The vorticity at which a superconducting disc nucleates in a non-uniform field

The linearized Ginzburg–Landau operator H = (−i∇ − A)² + 4r² acts on the continuum disc r < 1, with ∂ψ/∂r = −½ψ at r = 1. The field is B = 8 − 8r², so A_φ = 4r − 2r³. Which angular factor e^(imφ) has the lowest level E, and what is E?

Bounds are rounded outwards (lower ones down, upper ones up). Gaps come from the printed numbers.

The enclosed flux is Φ = 4r² − 2r⁴ quanta, and sector m has the potential (m − Φ)²/r² + 4r². Since 0 ≤ Φ ≤ 2, any m < 0 or m > 2 has a higher potential everywhere than the nearer of those two, and can't be lowest. Put x = r² and write the radial function as r^|m| f(x). For f > 0 obeying the boundary conditions, a sector's lowest level lies within the range of Hf/f (Barta). When its numerator and denominator are expanded in x^j(1 − x)^(n − j), with n the larger degree, Hf/f is a weighted mean of the ratios of their coefficients. Numerical solutions suggest separating the sectors at 5.6.

m = 1: Hf = −4x f″ − 8f′ − (8 − 24x + 16x² − 4x³)f, with f′(1) = −(3/4)f(1).
  f = 13 − 21x + 22x² − 15x³ + 6x⁴ − x⁵, f′ = −21 + 44x − 45x² + 24x³ − 5x⁴,
  Hf/f = (64 − 48x − 168x² + 556x³ − 724x⁴ + 480x⁵ − 180x⁶ + 40x⁷ − 4x⁸)/(13 − 21x + 22x² − 15x³ + 6x⁴ − x⁵).
The ratios are 64/13 ≈ 4.923, 464/83 ≈ 5.590, 1288/239 ≈ 5.389, 2124/404 ≈ 5.257, 2336/436 ≈ 5.358, 1688/306 ≈ 5.516, 740/136 ≈ 5.441, 172/35 ≈ 4.914, 16/4 ≈ 4.000, all below 5.6.

m = 0: Hf = −4x f″ − 4f′ + (20x − 16x² + 4x³)f, with f′(1) = −(1/4)f(1).
  f = 35 − 50x + 58x² − 43x³ + 22x⁴ − 7x⁵ + x⁶, f′ = −50 + 116x − 129x² + 88x³ − 35x⁴ + 6x⁵,
  Hf/f = (200 − 228x − 12x² + 692x³ − 1288x⁴ + 1216x⁵ − 664x⁶ + 220x⁷ − 44x⁸ + 4x⁹)/(35 − 50x + 58x² − 43x³ + 22x⁴ − 7x⁵ + x⁶).
The ratios are 200/35 ≈ 5.71, 1572/265 ≈ 5.93, 5364/918 ≈ 5.84, 11024/1903 ≈ 5.79, 15044/2592 ≈ 5.80, 13976/2398 ≈ 5.83, 8772/1503 ≈ 5.84, 3588/614 ≈ 5.84, 872/148 ≈ 5.89, 96/16 ≈ 6.00, all above 5.6.

m = 2: Hf = −4x f″ − 12f′ − (16 − 28x + 16x² − 4x³)f, with f′(1) = −(5/4)f(1).
  f = 19 − 35x + 35x² − 21x³ + 7x⁴ − x⁵, f′ = −35 + 70x − 63x² + 28x³ − 5x⁴,
  Hf/f = (116 − 28x − 584x² + 1280x³ − 1260x⁴ + 688x⁵ − 224x⁶ + 44x⁷ − 4x⁸)/(19 − 35x + 35x² − 21x³ + 7x⁴ − x⁵).
The ratios are 116/19 ≈ 6.11, 900/117 ≈ 7.69, 2468/322 ≈ 7.66, 3684/518 ≈ 7.11, 3520/532 ≈ 6.62, 2284/356 ≈ 6.42, 980/151 ≈ 6.49, 248/37 ≈ 6.70, 28/4 ≈ 7.00, all above 5.6.

So the ground state has m = 1. Polynomials fitted to flatten Hf/f about the numerical energies, checked exactly, for it and for m = 0, which lies about 0.643 higher:
degree | E ≥ | E ≤ | m = 0 level ≥ | ≤ | E's gap/splitting | seconds
3 | 3.8 | 6.1 | 4.9 | 6.4 | 3.6 | 0.01
4 | 4.91 | 5.42 | 5.64 | 5.96 | 0.79 | 0.01
6 | 5.180 | 5.195 | 5.8253 | 5.8351 | 0.023 | 0.02
8 | 5.18772 | 5.18799 | 5.83045 | 5.83064 | 4.2e-4 | 0.02
11 | 5.18785215 | 5.18785249 | 5.83054528 | 5.83054554 | 5.3e-7 | 0.03

The candidate sectors' lowest levels are about 5.831 (m = 0), 5.188 (m = 1) and 6.862 (m = 2).

The lowest sector as B is scaled:
factor | m | lower | upper
0.3 | 0 | 2.9436 | 2.9437
0.55 | 0 | 3.6390 | 3.6391
0.85 | 0 | 4.9758 | 4.9759
1 | 1 | 5.1878 | 5.1879
1.1 | 1 | 5.4183 | 5.4184